Ground-state positivity for four Pauli strings on two qubits

Each site has a spin ½ with Pauli matrices X, Y, Z, and a string is a product of these. Without a trial state, bound ⟨O⟩ from below in every ground state, for
  (a) H = X₁X₂ + Z₁X₂ − Z₁Z₂ + Z₁Y₂
    O = −Z₁X₂
  (b) H = 2X₁X₂ + 2Z₁X₂ + Z₁Z₂ − 2Z₁Y₂
    O = −Z₁Z₂
  (c) H = 2X₁X₂ − 3Z₁X₂ + 2Z₁Z₂ − 3Z₁Y₂
    O = −Z₁Z₂

Lower bounds are rounded down. Percentages come from the rounded numbers as printed.

(a) No operator A can lower a ground state's energy E₀, so ⟨A†[H, A]⟩ = ⟨A†(H − E₀)A⟩ ≥ 0. Write Re for the Hermitian part. A commutator with H has mean 0 in any eigenstate. Take
  A₁ = 3X₂ − 2iY₁Z₂ + 2iY₁Y₂
    [H, A₁] = 8X₁ − 6iZ₁Y₂ − 6iZ₁Z₂
    Re(A₁†[H, A₁]) = 48X₁X₂ + 34Z₁Z₂ − 34Z₁Y₂
  A₂ = 8X₁X₂ − 3iY₁
    [H, A₂] = 6Z₁X₂ + 16iY₁ − 6X₁X₂ + 6X₁Z₂ − 6X₁Y₂
    Re(A₂†[H, A₂]) = −96 − 18X₁X₂ − 146Z₁X₂ + 18Z₁Z₂ − 18Z₁Y₂
  i[H, Y₁]/2 = −Z₁X₂ + X₁X₂ − X₁Z₂ + X₁Y₂, whose mean is 0
  i[H, Y₂]/2 = −X₁Z₂ − Z₁Z₂ − Z₁X₂, whose mean is 0
  i[H, Z₂]/2 = X₁Y₂ + Z₁Y₂ − Z₁X₂, whose mean is 0
Let W = 9Re(A₁†[H, A₁]) + 4Re(A₂†[H, A₂]) − 378(i[H, Y₁]/2) + 378(i[H, Y₂]/2) + 378(i[H, Z₂]/2), and compare it with O term by term:
operator | coefficient in W | in 962·O
Z₁X₂ | 4·(−146) − 378·(−1) + 378·(−1) + 378·(−1) = −962 | −962
X₁X₂ | 9·48 + 4·(−18) − 378 = −18 | 0
Z₁Z₂ | 9·34 + 4·18 + 378·(−1) = 0 | 0
Z₁Y₂ | 9·(−34) + 4·(−18) + 378 = 0 | 0
X₁Z₂ | −378·(−1) + 378·(−1) = 0 | 0
X₁Y₂ | −378 + 378 = 0 | 0
1 | 4·(−96) = −384 | 0
So 962·O = W + 384 + 18X₁X₂. As ⟨W⟩ ≥ 0 and no string's mean exceeds 1 in size, ⟨O⟩ ≥ (384 − 18)/962 = 183/481 ≥ 0.3804.

Numerically (uncertified) the mean is 0.383, of which the bound proves over 99%.

(b) Take
  A₁ = X₁ − 8X₂ + 10iY₁Y₂
    [H, A₁] = −40X₁ − 32iZ₁Z₂ + 4iY₁X₂ + 2iY₁Z₂ − 16iZ₁Y₂ − 4iY₁Y₂
    Re(A₁†[H, A₁]) = −80 + 640X₁X₂ − 64Y₁Z₂ − 4Z₁X₂ − 130Z₁Z₂ − 32Y₁Y₂ + 660Z₁Y₂
  A₂ = 2Y₁ + iX₁Z₂ − 2iX₁Y₂
    [H, A₂] = 8iZ₁X₂ + 4Y₂ + 8Z₂ − 8iX₁X₂ − 4iX₁Z₂ − 10Y₁ + 8iX₁Y₂
    Re(A₂†[H, A₂]) = −40 − 36X₁X₂ + 16Y₁Y₂ + 32Y₁Z₂ − 16Z₁X₂ − 18Z₁Z₂ + 36Z₁Y₂
  A₃ = 3Z₁X₂ + 7X₁Z₂ + 6iZ₁
    [H, A₃] = 2iY₁ − 22iY₂ + 24Y₁X₂ + 12iZ₂
    Re(A₃†[H, A₃]) = −292X₁X₂ + 124Z₁Z₂ − 264Z₁Y₂
  i[H, X₂]/2 = −Z₁Y₂ − 2Z₁Z₂, whose mean is 0
Let W = Re(A₁†[H, A₁]) + 2Re(A₂†[H, A₂]) + 2Re(A₃†[H, A₃]) + 201(i[H, X₂]/2):
operator | in W | in 320·O
Z₁Z₂ | −130 + 2·(−18) + 2·124 + 201·(−2) = −320 | −320
X₁X₂ | 640 + 2·(−36) + 2·(−292) = −16 | 0
Y₁Z₂ | −64 + 2·32 = 0 | 0
Z₁X₂ | −4 + 2·(−16) = −36 | 0
Y₁Y₂ | −32 + 2·16 = 0 | 0
Z₁Y₂ | 660 + 2·36 + 2·(−264) + 201·(−1) = 3 | 0
1 | −80 + 2·(−40) = −160 | 0
So 320·O = W + 160 + 16X₁X₂ + 36Z₁X₂ − 3Z₁Y₂. Thus ⟨O⟩ ≥ (160 − 16 − 36 − 3)/320 = 21/64 ≥ 0.3281.

Numerically the mean is 0.404, of which the bound proves 81%.

(c) Take
  A₁ = 4Y₁ + 7iX₁Z₂ + 7iZ₁X₂ + 2iX₁X₂ − 10iX₁Y₂
    [H, A₁] = 16iZ₁X₂ − 48Y₁ − 2Z₂ + 24iX₁X₂ − 16iX₁Z₂ + 24iX₁Y₂
    Re(A₁†[H, A₁]) = −384 + 292X₁X₂ − 16Y₁Z₂ − 400Z₁Z₂ + 590Z₁Y₂ + 4X₁Y₂
  A₂ = 2Z₁X₂ + 4X₁Z₂ + 3iZ₁
    [H, A₂] = 8iY₁ − 8iY₂ + 12Y₁X₂ + 12iZ₂
    Re(A₂†[H, A₂]) = −52X₁X₂ + 20Z₁Z₂ − 48Z₁Y₂
  i[H, X₂]/2 = −2Z₁Y₂ − 3Z₁Z₂, whose mean is 0
Let W = Re(A₁†[H, A₁]) + 6Re(A₂†[H, A₂]) + 147(i[H, X₂]/2):
operator | in W | in 721·O
Z₁Z₂ | −400 + 6·20 + 147·(−3) = −721 | −721
X₁X₂ | 292 + 6·(−52) = −20 | 0
Y₁Z₂ | −16 | 0
Z₁Y₂ | 590 + 6·(−48) + 147·(−2) = 8 | 0
X₁Y₂ | 4 | 0
1 | −384 | 0
So 721·O = W + 384 + 20X₁X₂ + 16Y₁Z₂ − 8Z₁Y₂ − 4X₁Y₂. Thus ⟨O⟩ ≥ (384 − 20 − 16 − 8 − 4)/721 = 48/103 ≥ 0.4660.

Numerically the mean is 0.489, of which the bound proves 95%.